Sturmian bounds for He₂H₃⁶⁺ as a piece of the triangular lattice

Nuclei 1–5, of charges 1, 1, 2, 2, 1, are fixed in the xy plane at (0,1), (1,0), (3,0), (4,1) and (6,1), with x in units of 0.5 and y in units of 0.5√3. An electron in ℝ³, at distances r₁, …, r₅ from them, has H = −½Δ − 1/r₁ − 1/r₂ − 2/r₃ − 2/r₄ − 1/r₅ in atomic units. We enclose its ground energy E.

Bounds are rounded outwards (lower ones down, upper ones up), and the ratios Mv/v up for E's lower bound and down for its upper one. Gaps and percentages of −E come from the printed bounds.

The point group is Cs, and no two sites are equivalent. The table gives the distances Rᵢⱼ, the potential of the other charges Zⱼ, and ⟨H⟩ (rounded up) in each nucleus's own 1s orbital. Distances, overlaps and matrices are shown rounded, but used unrounded.
site | to 1 | to 2 | to 3 | to 4 | to 5 | Σ Zⱼ/Rᵢⱼ | 1s energy
1 | 0 | 1 | 1.73 | 2 | 3 | 3.49 | −3.56
2 | 1 | 0 | 1 | 1.73 | 2.65 | 4.53 | −4.11
3 | 1.73 | 1 | 0 | 1 | 1.73 | 4.15 | −5.98
4 | 2 | 1.73 | 1 | 0 | 1 | 4.08 | −5.90
5 | 3 | 2.65 | 1.73 | 1 | 0 | 3.87 | −3.71
Site 3 gives E ≤ −5.98, and merging all 7 units of charge gives E ≥ −24.5.

In the inner product of −½Δ + k²/2, k/rᵢ = Σₙ Pᵢₙ/n, where Pᵢₙ projects on the n² Sturmians of shell n about site i (hydrogen orbitals, all with exponent k). So H ≥ −k²/2 exactly when K = Σ ZᵢPᵢₙ/n is at most k (Birman–Schwinger). Past shell N, replacing 1/n by 1/(N+1) raises K and gives a lower bound on E, while replacing it by 0 gives an upper bound. As Σₙ Pᵢₙ = 1, either leaves a finite matrix.

For N = 1, K ≤ 3.5 + ½Σ ZᵢPᵢ₁, and that sum's nonzero eigenvalues are those of Mᵢⱼ = S(Rᵢⱼ)Zⱼ, with the overlap S(R) = (1+kR)e^(−kR). For a positive v, the top one lies between the least and greatest (Mv)ᵢ/vᵢ (Collatz–Wielandt). At k = 4.6, S(1) = 0.056, S(1.73) = 0.0031, S(2) = 0.0010 and the rest are under 0.0005. Here are M and a v:
M | 1 | 2 | 3 | 4 | 5 | v | Mv/v
1 | 1 | 0.056 | 0.006 | 0.002 | <0.001 | 1 | 1.065
2 | 0.056 | 1 | 0.113 | 0.006 | <0.001 | 1 | 1.176
3 | 0.003 | 0.056 | 2 | 0.113 | 0.003 | 1 | 2.176
4 | 0.001 | 0.003 | 0.113 | 2 | 0.056 | 1 | 2.174
5 | <0.001 | <0.001 | 0.006 | 0.113 | 1 | 1 | 1.119
So K ≤ 3.5 + 2.176/2 ≤ 4.6, and E ≥ −10.58.
For the upper bound, K ≥ Σ ZᵢPᵢ₁. At k = 2.6, S(1) = 0.267, S(1.73) = 0.061, S(2) = 0.034, S(2.65) = 0.0081 and S(3) = 0.0036. Here are M and a v:
M | 1 | 2 | 3 | 4 | 5 | v | Mv/v
1 | 1 | 0.267 | 0.122 | 0.068 | 0.004 | 1 | 3.335
2 | 0.267 | 1 | 0.535 | 0.122 | 0.008 | 3 | 2.848
3 | 0.061 | 0.267 | 2 | 0.535 | 0.061 | 8 | 2.665
4 | 0.034 | 0.061 | 0.535 | 2 | 0.267 | 8 | 2.662
5 | 0.004 | 0.008 | 0.122 | 0.535 | 1 | 3 | 2.760
So K reaches 2.662 ≥ 2.6, and E ≤ −3.38.

More shells, with k tuned, give these bounds in interval arithmetic. Only functions invariant under Cs are needed, as the ground state is positive.
N | functions | tail 7/(N+1) | lower | upper | gap/(−E) | time
1 | 5 | 7/2 | −10.5 | −3.5 | 107% | 20 ms
2 | 20 | 7/3 | −7.58 | −4.75 | 43% | 30 ms
3 | 50 | 7/4 | −6.87 | −5.66 | 19% | 30 ms
4 | 100 | 7/5 | −6.67 | −6.15 | 8.0% | 40 ms
6 | 280 | 1 | −6.57 | −6.44 | 2.0% | 0.1 s
8 | 600 | 7/9 | −6.547 | −6.490 | 0.88% | 0.4 s
12 | 1820 | 7/13 | −6.533 | −6.513 | 0.31% | 5.1 s
From N = 8 to 12 the gap falls like N^−2.6. The upper bound passes site 3's −5.98 by N = 4. An uncertified Ritz calculation in 269 Gaussians gives −6.526.

A cut only misprices the weight beyond it. Here, uncertified, are the N = 12 trial state's weights ⟨Pᵢₙ⟩ in percent, the Gaussians' ⟨1/rᵢ⟩ = −∂E/∂Zᵢ, and the same derivative of the N = 2 lower bound.
site | n=1 | 2 | 3 | 4 | 5 | 6 | n>6 | ⟨1/rᵢ⟩ | at N=2
1 | 0.4 | 3.4 | 14.8 | 30.3 | 27.0 | 10.2 | 13.9 | 0.572 | 1.08
2 | 4.6 | 18.0 | 32.7 | 24.8 | 9.4 | 3.6 | 6.9 | 0.834 | 1.17
3 | 49.8 | 29.0 | 13.8 | 3.9 | 1.3 | 0.6 | 1.6 | 1.74 | 2.29
4 | 44.1 | 29.2 | 17.4 | 5.3 | 1.5 | 0.7 | 1.8 | 1.65 | 2.28
5 | 2.5 | 13.5 | 30.7 | 28.3 | 12.6 | 4.6 | 7.8 | 0.757 | 1.16
So ⟨−½Δ⟩ ≈ −6.526 + 0.572 + 0.834 + 2×1.74 + 2×1.65 + 0.757 ≈ 2.4. Cutting only some sites from 8 shells to 2 drops the lower bound from −6.547 to −6.845 for {1} (4.6% of −E), −6.734 for {5} (2.9%), −6.707 for {2} (2.5%), −6.631 for {4} (1.3%) and −6.617 for {3} (1.1%).

Taking one nucleus away, with the others fixed, releases its repulsion less the rise in E:
removed | N | new E | repulsion lost | net energy released
1 | 13 | [−5.970, −5.958] | [3.488, 3.489] | [2.913, 2.946]
2 | 10 | [−5.764, −5.737] | [4.532, 4.533] | [3.736, 3.784]
3 | 10 | [−4.085, −4.054] | [8.309, 8.310] | [5.830, 5.882]
4 | 10 | [−4.237, −4.212] | [8.154, 8.155] | [5.833, 5.879]
5 | 10 | [−5.824, −5.799] | [3.865, 3.866] | [3.131, 3.177]
These bounds don't decide whether losing 3 or 4 releases most.